A lower bound worked in full for vinylphosphaethyne (H₂CCHCP) with its C1–C2–C3–H2 dihedral at 90°, (4e, 4o)

The model geometry is planar Cs, with these bond lengths in Å: C1–P 1.55; C1–C2 1.42; C2–C3 1.34; C2–H1 1.10; C3–H2 1.09; C3–H3 1.09. Angles: P–C1–C2 180°, C1–C2–C3 125°, H1–C2–C3 119°, H2–C3–C2 121°, H3–C3–C2 121°. Dihedral: C1–C2–C3–H2 180°. From there the two halves turn rigidly about C2–C3, until the dihedral C1–C2–C3–H2 is 90°. H is the Coulomb Hamiltonian of 4 electrons in the 4 natural orbitals of a singlet CASSCF/6-31G solution, with 16 inner orbitals kept full.

Orbitals (main atomic weights):
1: σ(C2–C3); C2 2p 34%, C3 2p 32%, C2/C3 2s 31%
2, 3: nonbonding; C3 2p 47%, C2 2p 35%
4: σ*(C2–C3); C3 2s 26%, C2 2s 25%, C3 2p 24%

With E_pq = Σ_σ a†_pσ a_qσ, and leaving out the constant energy of the nuclei and inner orbitals, H = Σ h_pq E_pq + ½ Σ (pq|rs)(E_pq E_rs − δ_qr E_ps). The integrals below, rounded to whole millihartrees (mEh), define this finite model, whose lower bounds say nothing about the continuum. Those not related to them by permutation symmetry are zero.
h₁₁ = −2465, h₂₂ = −1498, h₃₃ = −1498, h₄₄ = −1238, h₁₂ = 1, h₁₃ = 1, h₁₄ = 15, h₂₃ = −94
(11|11) = 749, (22|22) = 375, (33|33) = 375, (44|44) = 675, (11|22) = 449, (11|33) = 449, (11|44) = 686, (22|33) = 373, (22|44) = 450, (33|44) = 450
(12|12) = 33, (13|13) = 33, (14|14) = 151, (23|23) = 98, (24|24) = 31, (34|34) = 31
(11|14) = 2, (11|23) = 36, (12|13) = 5, (12|24) = −4, (12|34) = −29, (13|24) = −29, (13|34) = −4, (14|22) = −10, (14|23) = −88, (14|33) = −10, (14|44) = −3, (22|23) = 35, (23|33) = 34, (23|44) = 39, (24|34) = 4

Enclose its lowest singlet energy E by a trial state and a certificate short enough to check.

Energy bounds are rounded outwards (lower ones down, upper ones up), and floors on eigenvalues and the certificate's constant are rounded down. Gaps come from the printed energies.

The determinant Φ with occupations |2200⟩ has E₀ = 2h₁₁ + 2h₂₂ + (11|11) + (22|22) + 4(11|22) − 2(12|12) = −5072. These orthogonal functions have its spin:
E₃₂²Φ/2, with coupling to Φ (23|23) = 98, lies −2h₂₂ + 2h₃₃ − (22|22) + (33|33) − 4(11|22) + 4(11|33) + 2(12|12) − 2(13|13) = 0 above it
E₄₁²Φ/2, with coupling to Φ (14|14) = 151, lies −2h₁₁ + 2h₄₄ − (11|11) + (44|44) − 4(11|22) + 4(22|44) + 2(12|12) − 2(24|24) = 2388 above it
E₃₁²E₄₂²Φ/4, with coupling to Φ 0
E₃₁E₄₂Φ, with squared norm 4 and coupling to Φ 4(13|24) − 2(14|23) = 60
On Φ and these, H − E₀ has the lower triangle [0; 98, 0; 151, 0, 2388; 0, 151, 98, 2388; 60, 234, 234, 60, 4550]. The coefficients 1, −1.05, −0.07, 0.07, 0.04 give E ≤ −5072 − 235.2454/2.1187 ≤ −5183.03. Full CI, which is numerically exact, gives E ≤ −5184.435, so the correlation energy E₀ − E is 112.435 mEh.

On 4 electrons, H is a sum over pairs of K = (h + h′)/3 + v, where h and h′ act on the pair's two electrons and v is their repulsion. A singlet has on average 3 singlet and 3 triplet pairs. Each costs at least K's lowest eigenvalue for its spin (the D condition). The normalized pair 11 has 2×(−2465)/3 + 749 = −894.3, and 12 has (−2465 − 1498)/3 + 449 ± 33. Here are K's blocks, as rounded lower triangles, each with a floor on its eigenvalues that was proved by exact elimination.
Singlet 11, 12, 13, 14, 22, 23, 24, 33, 34, 44: [−894.3; 0.5, −839.0; 0.5, 9.7, −839.0; 9.9, 0, 0, −397.3; 33.0, 0.5, 0, −5.7, −623.7; 7.1, 0.3, 0.3, −58.0, 5.2, −527.7; 0, −9.0, −117.0, 0.3, 0, 0, −431.0; 33.0, 0, 0.5, −5.7, 98.0, 3.8, 0, −623.7; 0, −117.0, −9.0, 0.3, 0, 0, 11.7, 0, −431.0; 151.0, 0, 0, 2.8, 31.0, 5.7, 0, 31.0, 0, −150.3] ≥ −927.7
Triplet 12, 13, 14, 23, 24, 34: [−905.0; −0.3, −905.0; 0, 0, −699.3; −0.3, 0.3, 0, −723.7; 1.0, 59.0, 0.3, 0, −493.0; 59.0, 1.0, 0.3, 0, 3.7, −493.0] ≥ −913.9
So E ≥ −3×927.7 − 3×913.9 = −5524.8, a gap of 303% of the correlation energy.

Holes give the Q condition. The full shell has the Fock elements F₁₁ = −2465 + 749 + 2×449 − 33 + 2×449 − 33 + 2×686 − 151 = 1235, F₂₂ = −1498 + 375 + 2×449 − 33 + 2×373 − 98 + 2×450 − 31 = 1259, F₃₃ = −1498 + 375 + 2×449 − 33 + 2×373 − 98 + 2×450 − 31 = 1259, F₄₄ = −1238 + 675 + 2×686 − 151 + 2×450 − 31 + 2×450 − 31 = 2396, F₁₂ = 1, F₁₃ = 1, F₁₄ = −18 and F₂₃ = 116, and the energy tr(h + F) = −550. Its 4 holes have −F for h and the same repulsion, and form 3 singlet and 3 triplet pairs.
Singlet 11, 12, 13, 14, 22, 23, 24, 33, 34, 44: [−74.3; −0.5, −349.3; −0.5, 2.3, −349.3; 11.3, 0, 0, −373.3; 33.0, −0.5, 0, −5.7, −464.3; 7.1, −0.3, −0.3, −58.0, −5.2, −368.3; 0, −8.0, −117.0, −0.3, 0, 0, −737.3; 33.0, 0, −0.5, −5.7, 98.0, −6.6, 0, −464.3; 0, −117.0, −8.0, −0.3, 0, 0, 4.3, 0, −737.3; 151.0, 0, 0, 4.2, 31.0, 5.7, 0, 31.0, 0, −922.3] ≥ −950.7
Triplet 12, 13, 14, 23, 24, 34: [−415.3; −7.7, −415.3; 0, 0, −675.3; 0.3, −0.3, 0, −564.3; 0, 59.0, −0.3, 0, −799.3; 59.0, 0, −0.3, 0, −3.7, −799.3] ≥ −812.0
So E ≥ −550 − 3×950.7 − 3×812.0 = −5838.1, a gap of 581%.

Subtracting squares first does better. Let γ_pq = ⟨E_pq⟩ and Γ_pq,rs = Σ_στ ⟨a†_pσ a†_qτ a_sτ a_rσ⟩ = Γ_qp,sr = Γ_rs,pq in a real state, so that ⟨H⟩ = Σ h_pq γ_pq + ½ Σ (pr|qs) Γ_pq,rs. ‖B‖² is ⟨B†B⟩ summed over any spin components, P†_pq = a†_p↑a†_q↓ + a†_q↑a†_p↓ (one term if p = q), and σ_pq = a†_p σ a_q with Pauli's matrices.
s₁ = ‖σ₁₁ + 0.02σ₃₄‖² = 3γ₁₁ + 0.0012γ₄₄ − 3Γ₁₁,₁₁ − 0.0008Γ₃₄,₃₄ − 0.0004Γ₃₄,₄₃ − 0.04Γ₁₃,₁₄ − 0.08Γ₁₃,₄₁
s₂ = ‖P†₁₁ + 0.11P†₄₄‖² = 1.0121 − γ₁₁ − 0.0121γ₄₄ + 0.5Γ₁₁,₁₁ + 0.00605Γ₄₄,₄₄ + 0.11Γ₁₁,₄₄
s₃ = ‖E₁₄ − 0.51E₂₃ − 0.5E₃₂ − 0.01E₁₂‖² = 0.2501γ₂₂ + 0.2601γ₃₃ + γ₄₄ − 0.02γ₂₄ + 0.0001Γ₁₂,₂₁ + Γ₁₄,₄₁ + 0.5101Γ₂₃,₃₂ + 0.01Γ₁₂,₂₃ − 0.02Γ₁₂,₄₁ − Γ₁₂,₄₃ + 0.0102Γ₁₃,₂₂ − 1.02Γ₁₃,₄₂ + 0.51Γ₂₂,₃₃
s₄ = ‖P†₁₁ + 0.92P†₃₃ + 0.91P†₂₂‖² = 2.6745 − γ₁₁ − 0.8281γ₂₂ − 0.8464γ₃₃ + 0.5Γ₁₁,₁₁ + 0.41405Γ₂₂,₂₂ + 0.4232Γ₃₃,₃₃ + 0.91Γ₁₁,₂₂ + 0.92Γ₁₁,₃₃ + 0.8372Γ₂₂,₃₃
s₅ = ‖P†₁₃ − 0.17P†₂₄‖² = 2.0578 − γ₁₁ − 0.0289γ₂₂ − γ₃₃ − 0.0289γ₄₄ + Γ₁₃,₁₃ + Γ₁₃,₃₁ + 0.0289Γ₂₄,₂₄ + 0.0289Γ₂₄,₄₂ − 0.34Γ₁₃,₂₄ − 0.34Γ₁₃,₄₂
s₆ = ‖σ₁₃ − 0.12σ₁₂‖² = 0.0432γ₂₂ + 3γ₃₃ − 0.72γ₂₃ − 0.0288Γ₁₂,₁₂ − 0.0144Γ₁₂,₂₁ − 2Γ₁₃,₁₃ − Γ₁₃,₃₁ + 0.48Γ₁₂,₁₃ + 0.24Γ₁₂,₃₁
s₇ = ‖E₁₂ − 0.04E₂₃ − 0.04E₃₂ − 0.03E₁₄‖² = 1.0016γ₂₂ + 0.0016γ₃₃ + 0.0009γ₄₄ − 0.06γ₂₄ + Γ₁₂,₂₁ + 0.0009Γ₁₄,₄₁ + 0.0032Γ₂₃,₃₂ − 0.08Γ₁₂,₂₃ − 0.06Γ₁₂,₄₁ + 0.0024Γ₁₂,₄₃ − 0.08Γ₁₃,₂₂ + 0.0024Γ₁₃,₄₂ + 0.0032Γ₂₂,₃₃
s₈ = ‖σ₃₄ − 0.02σ₁₁‖² = 0.0012γ₁₁ + 3γ₄₄ − 0.0012Γ₁₁,₁₁ − 2Γ₃₄,₃₄ − Γ₃₄,₄₃ + 0.04Γ₁₃,₁₄ + 0.08Γ₁₃,₄₁

In ⟨H⟩ − 126.9s₁ − 924.9s₂ − 131s₃ − 31s₄ − 55s₅ − 26.4s₆ − 26s₇ − 19.5s₈, these coefficients change:
constant: −1.0121×924.9 − 2.6745×31 − 2.0578×55 ≥ −1132.18
γ₁₁: −2465 − 3×126.9 + 924.9 + 31 + 55 − 0.0012×19.5 ≈ −1834.82
γ₂₂: −1498 − 0.2501×131 + 0.8281×31 + 0.0289×55 − 0.0432×26.4 − 1.0016×26 ≈ −1530.68
γ₃₃: −1498 − 0.2601×131 + 0.8464×31 + 55 − 3×26.4 − 0.0016×26 ≈ −1530.08
γ₄₄: −1238 − 0.0012×126.9 + 0.0121×924.9 − 131 + 0.0289×55 − 0.0009×26 − 3×19.5 ≈ −1414.89
γ₂₃: −188 + 0.72×26.4 ≈ −168.99
γ₂₄: 0.02×131 + 0.06×26 = 4.18
Γ₁₁,₁₁: 374.5 + 3×126.9 − 0.5×924.9 − 0.5×31 + 0.0012×19.5 ≈ 277.27
Γ₁₂,₁₂: 449 + 0.0288×26.4 ≈ 449.76
Γ₁₂,₂₁: 33 − 0.0001×131 + 0.0144×26.4 − 26 ≈ 7.37
Γ₁₃,₁₃: 449 − 55 + 2×26.4 = 446.8
Γ₁₃,₃₁: 33 − 55 + 26.4 = 4.4
Γ₁₄,₄₁: 151 − 131 − 0.0009×26 ≈ 19.98
Γ₂₂,₂₂: 187.5 − 0.41405×31 ≈ 174.66
Γ₂₃,₃₂: 98 − 0.5101×131 − 0.0032×26 ≈ 31.09
Γ₂₄,₂₄: 450 − 0.0289×55 ≈ 448.41
Γ₂₄,₄₂: 31 − 0.0289×55 ≈ 29.41
Γ₃₃,₃₃: 187.5 − 0.4232×31 ≈ 174.38
Γ₃₄,₃₄: 450 + 0.0008×126.9 + 2×19.5 ≈ 489.1
Γ₃₄,₄₃: 31 + 0.0004×126.9 + 19.5 ≈ 50.55
Γ₄₄,₄₄: 337.5 − 0.00605×924.9 ≈ 331.9
Γ₁₁,₂₂: 33 − 0.91×31 = 4.79
Γ₁₁,₃₃: 33 − 0.92×31 = 4.48
Γ₁₁,₄₄: 151 − 0.11×924.9 ≈ 49.26
Γ₁₂,₁₃: 72 − 0.48×26.4 ≈ 59.33
Γ₁₂,₂₃: −0.01×131 + 0.08×26 = 0.77
Γ₁₂,₃₁: 10 − 0.24×26.4 ≈ 3.66
Γ₁₂,₄₁: 0.02×131 + 0.06×26 = 4.18
Γ₁₂,₄₃: −176 + 131 − 0.0024×26 ≈ −45.06
Γ₁₃,₁₄: 0.04×126.9 − 0.04×19.5 ≈ 4.3
Γ₁₃,₂₂: −0.0102×131 + 0.08×26 ≈ 0.74
Γ₁₃,₂₄: −58 + 0.34×55 = −39.3
Γ₁₃,₄₁: 0.08×126.9 − 0.08×19.5 ≈ 8.59
Γ₁₃,₄₂: −176 + 1.02×131 + 0.34×55 − 0.0024×26 ≈ −23.74
Γ₂₂,₃₃: 98 − 0.51×131 − 0.8372×31 − 0.0032×26 ≈ 5.15
Sharing each, unrounded, among its equal moments gives new integrals, and a new K.
Singlet 11, 12, 13, 14, 22, 23, 24, 33, 34, 44: [−668.67; 0.47, −664.71; 0.47, 3.33, −670.43; 9.90, 2.79, 6.44, −377.26; 4.79, 0.47, 0.53, −5.66, −671.13; 7.07, 0.72, 0.33, −58.00, 9.67, −616.16; 0, −9.00, −31.52, 0.33, 0.99, 0, −504.04; 4.48, 0, 0.47, −5.66, 5.15, 8.25, 0, −671.29; 0, −51.53, −9.00, 0.33, 0, 0.70, 14.83, 0, −442.00; 49.26, 0, 0, 2.83, 31.00, 5.66, 0.99, 31.00, 0, −279.45] ≥ −676.76
Triplet 12, 13, 14, 23, 24, 34: [−679.44; −0.33, −679.23; −1.39, −2.15, −417.22; 0.05, 0.33, 0, −678.35; 1.00, −7.78, 0.33, 0, −562.86; −6.47, 1.00, 0.33, −0.70, 6.83, −543.11] ≥ −680.03
So E ≥ −1132.18 − 3×676.76 − 3×680.03 = −5202.55, a gap of 16%, and with the short trial state −5202.55 ≤ E ≤ −5183.03.

What each square buys, with the weights optimized afresh each time:
square | E ≥ with those up to it | E ≥ with all but it
s₁ | −5432 | −5356.8
s₂ | −5289.9 | −5377.0
s₃ | −5236.8 | −5278.4
s₄ | −5212.0 | −5226.3
s₅ | −5211.8 | −5211.8
s₆ | −5211.5 | −5211.8
s₇ | −5202.9 | −5211.5
s₈ | −5202.2 | −5202.9

A semidefinite program over all squares of aa, a†a† and a†a (DQG) certifies −5186.097 (a gap of 1.5%, in 0.05 s). Adding T1 and T2′, the sums of two squares of cubic operators whose three-electron terms cancel, gives −5184.436 (exact but for rounding).